Sharing out the kinetic energy in H₆⁵⁺ as a piece of the triangular lattice

Nuclei 1–6, each of charge 1, are fixed in the xy plane at (0,0), (1,1), (2,0), (2,2), (4,2) and (6,2), with x in units of 0.4 and y in units of 0.4√3. An electron in ℝ³, at distances r₁, …, r₆ from them, has H = −½Δ − 1/r₁ − … − 1/r₆ in atomic units. How well do fragments of fewer than 6 nuclei bound its ground energy E from below?

Bounds are rounded outwards (lower ones down, upper ones up). Gaps, and the percentages of them closed, come from the printed bounds.

The point group is Cs, and no two sites are equivalent. The distances are
site | to 1 | to 2 | to 3 | to 4 | to 5 | to 6
1 | 0 | 0.8 | 0.8 | 1.6 | 2.12 | 2.77
2 | 0.8 | 0 | 0.8 | 0.8 | 1.39 | 2.12
3 | 0.8 | 0.8 | 0 | 1.39 | 1.6 | 2.12
4 | 1.6 | 0.8 | 1.39 | 0 | 0.8 | 1.6
5 | 2.12 | 1.39 | 1.6 | 0.8 | 0 | 0.8
6 | 2.77 | 2.12 | 2.12 | 1.6 | 0.8 | 0

If H is an average of Hamiltonians with charges on fewer sites, E is at least the average of their ground energies, since H's ground state is a trial state for each of these fragments. Single atoms do best with charge 6 each and the weights 1/6, 1/6, 1/6, 1/6, 1/6 and 1/6, which gives E ≥ −18. For more sites, a search with linear programs picks weights, and charges in steps of 0.5. Beyond pairs it skips some sets of sites, favouring the most spread out. Pairs are certified in spheroidal coordinates, larger fragments by Birman–Schwinger.

With nearest-neighbour pairs:
−½Δ − 3/r₁ − 3/r₃ (sites 0.8 apart) ≥ −9.119, weight 1/3
−½Δ − 3/r₂ − 3/r₄ (sites 0.8 apart) ≥ −9.119, weight 1/3
−½Δ − 3/r₅ − 3/r₆ (sites 0.8 apart) ≥ −9.119, weight 1/3
The charges add up: (1/3)(3) = 1 on {1}; (1/3)(3) = 1 on {2}; (1/3)(3) = 1 on {3}; (1/3)(3) = 1 on {4}; (1/3)(3) = 1 on {5}; (1/3)(3) = 1 on {6}. So E ≥ −(1/3)(9.119) − (1/3)(9.119) − (1/3)(9.119) ≥ −9.119.

With all pairs:
−½Δ − 3/r₁ − 3/r₅ (sites 2.12 apart) ≥ −6.001, weight 1/3
−½Δ − 3/r₂ − 3/r₆ (sites 2.12 apart) ≥ −6.001, weight 1/3
−½Δ − 3/r₃ − 3/r₄ (sites 1.39 apart) ≥ −7.043, weight 1/3
The charges add up: (1/3)(3) = 1 on {1}; (1/3)(3) = 1 on {2}; (1/3)(3) = 1 on {3}; (1/3)(3) = 1 on {4}; (1/3)(3) = 1 on {5}; (1/3)(3) = 1 on {6}. So E ≥ −(1/3)(6.001) − (1/3)(6.001) − (1/3)(7.043) ≥ −6.349.

With triples:
−½Δ − 1.5/r₁ − 2/r₃ − 2.5/r₅ (sites 0.8, 2.12, 1.6 apart) ≥ −5.576, weight 1/4
−½Δ − 2.5/r₁ − 2/r₄ − 1.5/r₅ (sites 1.6, 2.12, 0.8 apart) ≥ −5.576, weight 1/4
−½Δ − 2/r₂ − 1.5/r₃ − 2.5/r₆ (sites 0.8, 2.12, 2.12 apart) ≥ −5.238, weight 10/39
−½Δ − 2/r₂ − 1.5/r₄ − 1.5/r₆ (sites 0.8, 2.12, 1.6 apart) ≥ −4.797, weight 2/39
−½Δ − 2.5/r₂ − 2/r₄ − 1.5/r₆ ≥ −6.730, weight 2/39
−½Δ − 2.5/r₂ − 2/r₄ − 2/r₆ ≥ −7.003, weight 4/39
−½Δ − 3/r₃ − 3/r₄ (sites 1.39 apart) ≥ −7.043, weight 1/26
The charges add up: (1/4)(1.5) + (1/4)(2.5) = 1 on {1}; (10/39)(2) + (2/39)(2) + (2/39)(2.5) + (4/39)(2.5) = 1 on {2}; (1/4)(2) + (10/39)(1.5) + (1/26)(3) = 1 on {3}; (1/4)(2) + (2/39)(1.5) + (2/39)(2) + (4/39)(2) + (1/26)(3) = 1 on {4}; (1/4)(2.5) + (1/4)(1.5) = 1 on {5}; (10/39)(2.5) + (2/39)(1.5) + (2/39)(1.5) + (4/39)(2) = 1 on {6}. So E ≥ −(1/4)(5.576) − (1/4)(5.576) − (10/39)(5.238) − (2/39)(4.797) − (2/39)(6.730) − (4/39)(7.003) − (1/26)(7.043) ≥ −5.712.

With quadruples:
−½Δ − 1.5/r₁ − 1.5/r₂ − 2/r₅ − 0.5/r₆ (sites 0.8, 2.12, 2.77, 1.39, 2.12, 0.8 apart) ≥ −4.715, weight 4/9
−½Δ − 1.5/r₁ − 1.5/r₃ − 2/r₄ − 1.5/r₆ (sites 0.8, 1.6, 2.77, 1.39, 2.12, 1.6 apart) ≥ −5.412, weight 8/45
−½Δ − 1.5/r₁ − 2/r₃ − 2.5/r₅ (sites 0.8, 2.12, 1.6 apart) ≥ −5.576, weight 2/45
−½Δ − 1/r₂ − 1.5/r₃ − 1.5/r₄ − 1.5/r₆ (sites 0.8, 0.8, 2.12, 1.39, 2.12, 1.6 apart) ≥ −4.674, weight 2/45
−½Δ − 1/r₂ − 2/r₃ − 2/r₄ − 1.5/r₆ ≥ −6.080, weight 4/15
−½Δ − 1/r₂ − 2/r₃ − 2/r₄ − 2/r₆ ≥ −6.372, weight 1/45
The charges add up: (4/9)(1.5) + (8/45)(1.5) + (2/45)(1.5) = 1 on {1}; (4/9)(1.5) + (2/45)(1) + (4/15)(1) + (1/45)(1) = 1 on {2}; (8/45)(1.5) + (2/45)(2) + (2/45)(1.5) + (4/15)(2) + (1/45)(2) = 1 on {3}; (8/45)(2) + (2/45)(1.5) + (4/15)(2) + (1/45)(2) = 1 on {4}; (4/9)(2) + (2/45)(2.5) = 1 on {5}; (4/9)(0.5) + (8/45)(1.5) + (2/45)(1.5) + (4/15)(1.5) + (1/45)(2) = 1 on {6}. So E ≥ −(4/9)(4.715) − (8/45)(5.412) − (2/45)(5.576) − (2/45)(4.674) − (4/15)(6.080) − (1/45)(6.372) ≥ −5.277.

All 6 nuclei together, with 9 Sturmian shells each, give −5.0061 ≤ E ≤ −4.9961 in 1.0 s. Gaps are measured from −4.9961.
fragments | site sets tried | lower | gap/(−E) | previous gap closed | added time
atoms | 6 | −18 | 260% | – | –
nearest-neighbour pairs | 6 | −9.119 | 83% | 68% | 80 ms
all pairs | 15 | −6.349 | 27% | 67% | 0.2 s
triples | 9 | −5.712 | 14% | 47% | 13 s
quadruples | 6 | −5.277 | 5.6% | 61% | 29 s

By weight, the chosen pairs are 1.88 apart, against 1.43 over all 15 pairs. Searching again without one pair takes −6.349 to −6.557 for {2,6}, −6.419 for {1,5} and −6.419 for {3,4}. The pair bound lets each fragment choose its own state, with these uncertified moments:
state | ⟨−½Δ⟩ | ⟨1/r⟩ at 1 | ⟨1/r⟩ at 2 | ⟨1/r⟩ at 3 | ⟨1/r⟩ at 4 | ⟨1/r⟩ at 5 | ⟨1/r⟩ at 6
{1,5}, charges 3, 3 | 4.18 | 1.70 | – | – | – | 1.70 | –
{2,6}, charges 3, 3 | 4.18 | – | 1.70 | – | – | – | 1.70
{3,4}, charges 3, 3 | 3.93 | – | – | 1.83 | 1.83 | – | –
all 6 | 1.6 | 1.02 | 1.51 | 1.21 | 1.26 | 0.976 | 0.599
On average they pay 4.10 of kinetic energy for 10.4 of attraction, where the real state pays 1.6 for 6.6.

The nuclei repel by at least 12.59, so the −9.119 from nearest-neighbour pairs, unlike the atoms' bound, puts this geometry above −0.5, the energy of hydrogen and 5 distant bare nuclei.